The vertical singlet–triplet gap of 1,2-benzisoxazole, by partitioning

1,2-Benzisoxazole, C₇H₅NO, has the SMILES c1ccc2oncc2c1, whose order numbers its heavy atoms. It is held planar, with these (y, z) in Å: C1 (−0.49, −1.73), C2 (0.92, −1.65), C3 (1.59, −0.43), C4 (0.78, 0.71), O5 (1.19, 2.00), N6 (0.05, 2.83), C7 (−0.99, 2.04), C8 (−0.62, 0.65), C9 (−1.28, −0.59). Hydrogens lie on the outer bisectors, with C–H = 1.09 Å. Ĥ is the Coulomb Hamiltonian of 8 of its 10 valence π electrons (54 electrons in all are frozen) in 8 orbitals: π₂² π₃² π₄² π₅² of Hartree–Fock (RHF) in 6-31G, and the 4 virtual π combinations closest to the STO-3G space. Its rounded integrals define a finite-basis problem, not the continuum one. Energies are in mEh, with totals counted from E(RHF) = −397.068 Eh. The Fock levels are π₂ −510 (19% each on C1 and C9), π₃ −454 (35% on C7), π₄ −348, π₅ −343 (26% on C3), π₆ 147 (23% on N6), π₇ 216 (32% on C4), π₈ 279 (31% on C7) and π₉ 442 (20% on C8). Percentages are uncertified weights of orbitals on atoms and, below, of vectors in excitations i → a of the RHF determinant (only the largest are listed). The active orbitals are then relaxed to minimize the mean energy of the two states below (CASSCF), and keep their names.

Bound G = E(triplet) − E(singlet) between the lowest states of each spin in these orbitals (labels in Cs), from growing sets of perturbatively selected configurations. Bounds are rounded outwards. Widths are taken from the printed bounds; other table entries, intermediate steps and diagnostics use unrounded values.

As an exception, the bounds on G come from the printed bounds on the two energies. The Ritz bound U is rounded up.

Each set starts from the heaviest configuration in its spin's lowest state, as found by an untimed diagonalization. The kept configurations give a Ritz bound U, with residual r. Replacing Ĥ's block among the others by anything smaller gives a lower bound, as a small Schur complement. Two choices are a flat floor q, and a scaled diagonal U + κ(D − U), with D each configuration's mean energy. The best q and κ are found from that whole block, and proved by Cholesky factorizations. For small r, the scaled bound is usually about U − e₂/κ, where e₂ = Σr²/(D − U) is the second-order correction.

The singlet (1764 ¹A′ states) starts from RHF's occupations. Its largest second-order terms are 9.97 (π₄ π₅ → π₆ π₇), 7.13 (π₅² → π₇²) and 6.04 (π₃ π₄ → π₆ π₈). With a residual norm of 258.16 and q = 88, the flat bound is 45.05 − √(42.95² + 258.16²) ≈ −216.7.
kept | ms | U | ‖r‖ | q | flat bound | e₂ | κ | scaled bound | state that limits κ
1 | 2100 | 2.2 | 258 | 88 | −216.7 | 87.2 | 0.17 | −197.4 | 25% π₅ → π₆
7 | 2500 | −26.0 | 229 | 89 | −210.4 | 58.7 | 0.21 | −182.2 | 24% π₅ → π₆
28 | 3100 | −60.5 | 174 | 99 | −189.7 | 29.7 | 0.28 | −150.5 | 22% π₅ → π₆
107 | 2900 | −86.2 | 104 | 161 | −139.7 | 7.46 | 0.42 | −106.6 | 22% π₄ → π₇
316 | 1400 | −92.7 | 65.0 | 217 | −111.4 | 2.58 | 0.51 | −98.5 | 2.3% π₃ π₅² → π₆² π₇
795 | 3400 | −95.34 | 28.2 | 399 | −97.29 | 0.419 | 0.65 | −96.04 | 3.7% π₂² π₃ → π₇ π₈²
With 316 kept, the scaled bound is 2.7 under the uncertified −95.822, and the flat one 16. Plain U − e₂ is no bound: with 1 kept it gives −85.0, above that −95.822.

The triplet (2352 ³A′ states) starts from π₄ → π₆. Left outside is a state that is 39% π₅ → π₇, too low for a useful κ. With a residual norm of 248.32 and q = 61, the flat bound is 121.02 − √(60.02² + 248.32²) ≈ −134.5.
kept | ms | U | ‖r‖ | q | flat bound | e₂ | κ | scaled bound | state that limits κ
1 | 3200 | 181.1 | 248 | 61 | −134.5 | – | – | – | 39% π₅ → π₇
9 | 4300 | 140.2 | 243 | 140 | −117.6 | – | – | – | 74% π₄ → π₇
33 | 6700 | 104.7 | 213 | 180 | −90.5 | 53.0 | 0.17 | −59.1 | 20% π₂ → π₇
131 | 4300 | 69.6 | 164 | 320 | −25.9 | 25.3 | 0.37 | 2.5 | 12% π₅² → π₆ π₇
400 | 4200 | 46.9 | 100 | 392 | 12.4 | 7.30 | 0.49 | 30.0 | 2.7% π₃ π₅² → π₆ π₇ π₉
1059 | 5600 | 39.5 | 49.1 | 437 | 31.7 | 1.44 | 0.61 | 36.8 | 3.0% π₃ π₄² π₅ → π₇² π₈²
With 400 kept, the scaled bound is 7.7 under the uncertified 37.745, and the flat one 25. Plain U − e₂ is no bound: with 33 kept it gives 51.7, above that 37.745. Ignoring the signs outside the kept 400, as Gershgorin's discs do, would cut κ from 0.49 to −1.44.

Row by row, with the better lower bound, G lies in [−136.7, 378.5], [−91.6, 322.4], [1.4, 255.2], [88.7, 176.2], [122.7, 145.4] and [132.14, 135.54]. The last is [3.595, 3.689] eV, with a width of 2.5% of the uncertified |G| = 133.6 mEh. In this space the singlet is lower, as row 3 is the first to show.